Hydrogen in a three-quarter ball with a harmonic potential: local-energy bounds

In atomic units, H = −½∇² − 1/r + 0.00125r² acts in the 3D continuum region r < 6, 0 < φ < 3π/2, with ψ = 0 at r = 6 and ψ = 0 on the flat part of the boundary. The wave function is regular at r = 0. Bound E, the lowest level with the angular factor (sin θ)^(2/3) sin(2φ/3), from both sides. Levels are counted within that sector.

Bounds, including intermediate ones, are rounded outwards (lower ones down, upper ones up). Gaps and shortfalls come from the printed numbers.

The term 0.00125r² is at least 0. Removing the wall at r = 6 lowers every level, to the Coulomb level n = 2/3 + 1 = 5/3, so E ≥ −1²/(2·(5/3)²) = −0.1800. A share 0.89 of the kinetic energy holds −1/r above its level n = 5/3, −0.18/0.89. The other 0.11 sees the empty cavity, whose lowest level exceeds 0.2283, so E ≥ 0.11·0.2283 − 0.18/0.89 ≥ −0.1772. The tangent 1/r ≤ (187/288)/r² + 72/187 turns the empty cavity's Bessel order 7/6 into 1/4. That function's first positive zero exceeds 2.78, so E ≥ 2.78²/72 − 72/187 ≥ −0.2777.

The angular factor is an eigenfunction of the angular Laplacian with eigenvalue −10/9. Put r = 6x and write the radial function as r^(2/3) f(x). On 0 < x < 1,
  Hf = [−75x f″ − 250f′ − (900 − 243x³)f]/(5400x).
The boundary condition is f(1) = 0. If f > 0 inside, E lies between the extremes of the local energy e = Hf/f (Barta). For e to stay finite, f needs f′(0) = −(18/5)f(0) (the cusp) and f″(1) = −(10/3)f′(1).

For f = a₀ + a₁x + a₂x² + a₃x³ that means 18a₀ + 5a₁ = 0, a₀ + a₁ + a₂ + a₃ = 0 and 5a₁ + 13a₂ + 24a₃ = 0, so f = 55 − 198x + 222x² − 79x³ = (1 − x)(55 − 143x + 79x²). It has a zero between 0 and 3/4, since f(3/4) = −125/64, and gives no bound.

Degree 4 allows:
  f = (1 − x)(25 − 65x + 69x² − 26x³) = 25 − 90x + 134x² − 95x³ + 26x⁴,
  f′ = −90 + 268x − 285x² + 104x³,
  f″ = 268 − 570x + 312x²,
  5400x·Hf = −6100x − 6600x² + 42175x³ − 45270x⁴ + 32562x⁵ − 23085x⁶ + 6318x⁷,
  e = (−6100 − 12700x + 29475x² − 15795x³ + 16767x⁴ − 6318x⁵)/(135000 − 351000x + 372600x² − 140400x³).
Expand both polynomials in x^j(1 − x)^(5 − j):
j | numerator | denominator | ratio
0 | −6100 | 135000 | −0.045
1 | −43200 | 324000 | −0.133
2 | −82325 | 318600 | −0.258
3 | −64570 | 221400 | −0.292
4 | −7698 | 108000 | −0.071
5 | 5329 | 16200 | 0.329
The denominators are positive, so f has no other zero and e is a weighted mean of the ratios. Rows 3 and 5 prove −0.292 ≤ E ≤ 0.329.

Degree 7 does better:
  f = (1 − x)(90 − 234x + 315x² − 280x³ + 173x⁴ − 67x⁵ + 12x⁶) = 90 − 324x + 549x² − 595x³ + 453x⁴ − 240x⁵ + 79x⁶ − 12x⁷,
  f′ = −324 + 1098x − 1785x² + 1812x³ − 1200x⁴ + 474x⁵ − 84x⁶,
  f″ = 1098 − 3570x + 5436x² − 4800x³ + 2370x⁴ − 504x⁵,
  5400x·Hf = −65250x + 219900x² − 303330x³ + 173568x⁴ + 53157x⁵ − 156885x⁶ + 120879x⁷ − 58320x⁸ + 19197x⁹ − 2916x¹⁰,
  e = (−21750 + 51550x − 49560x² + 8296x³ + 26015x⁴ − 26280x⁵ + 14013x⁶ − 5427x⁷ + 972x⁸)/(162000 − 421200x + 567000x² − 504000x³ + 311400x⁴ − 120600x⁵ + 21600x⁶).
Expand both polynomials in x^j(1 − x)^(8 − j):
j | numerator | denominator | ratio
0 | −21750 | 162000 | −0.13426
1 | −122450 | 874800 | −0.13997
2 | −297710 | 2154600 | −0.13817
3 | −424514 | 3124800 | −0.13585
4 | −394155 | 2894400 | −0.13618
5 | −244210 | 1755000 | −0.13915
6 | −95627 | 684000 | −0.13981
7 | −21211 | 156600 | −0.13545
8 | −2171 | 16200 | −0.13401
Rows 1 and 8, rounded outwards, prove −0.13998 ≤ E ≤ −0.13401. Subdivision sharpens that to −0.13777 ≤ E ≤ −0.13401, with e least near x = 0.71.

The next level in the sector is Δ ≈ 0.444 higher. Polynomials fitted to flatten e about a numerical solution's energy, checked exactly, give:
degree | lower | upper | gap/Δ | seconds
5 | −0.160 | −0.105 | 0.12 | 0.007
7 | −0.1382 | −0.1368 | 0.0032 | 0.01
9 | −0.137488 | −0.137465 | 5.2e-5 | 0.01
11 | −0.13747675 | −0.13747647 | 6.3e-7 | 0.02

At E ≈ −0.1375 the eigenfunction's series begins 1 − 3.6x + 6.13x² − 6.82x³ + 5.75x⁴ − 4.04x⁵, and f/90 begins 1 − 3.6x + 6.1x² − 6.61x³ + 5.03x⁴ − 2.67x⁵. The printed f of degree 7 has ⟨r⟩ ≈ 2.693, against 2.693 for the eigenfunction (both uncertified). Its bounds are 0.0085 Δ apart, while its mean energy is only 3.9e-8 Δ above E (from unrounded values). The comparison bounds fall short of the best upper bound by 0.096 Δ (free atom), 0.089 Δ (shared kinetic energy) and 0.32 Δ (inverse-square tangent).

The sector's lowest level of H + g/r is concave in g, with slope ⟨1/r⟩. Local-energy bounds put it above −0.0934 at g = 0.1, above −0.1836 at g = −0.1 and below −0.1374 at g = 0. The two chords give 0.440 ≤ ⟨1/r⟩ ≤ 0.462.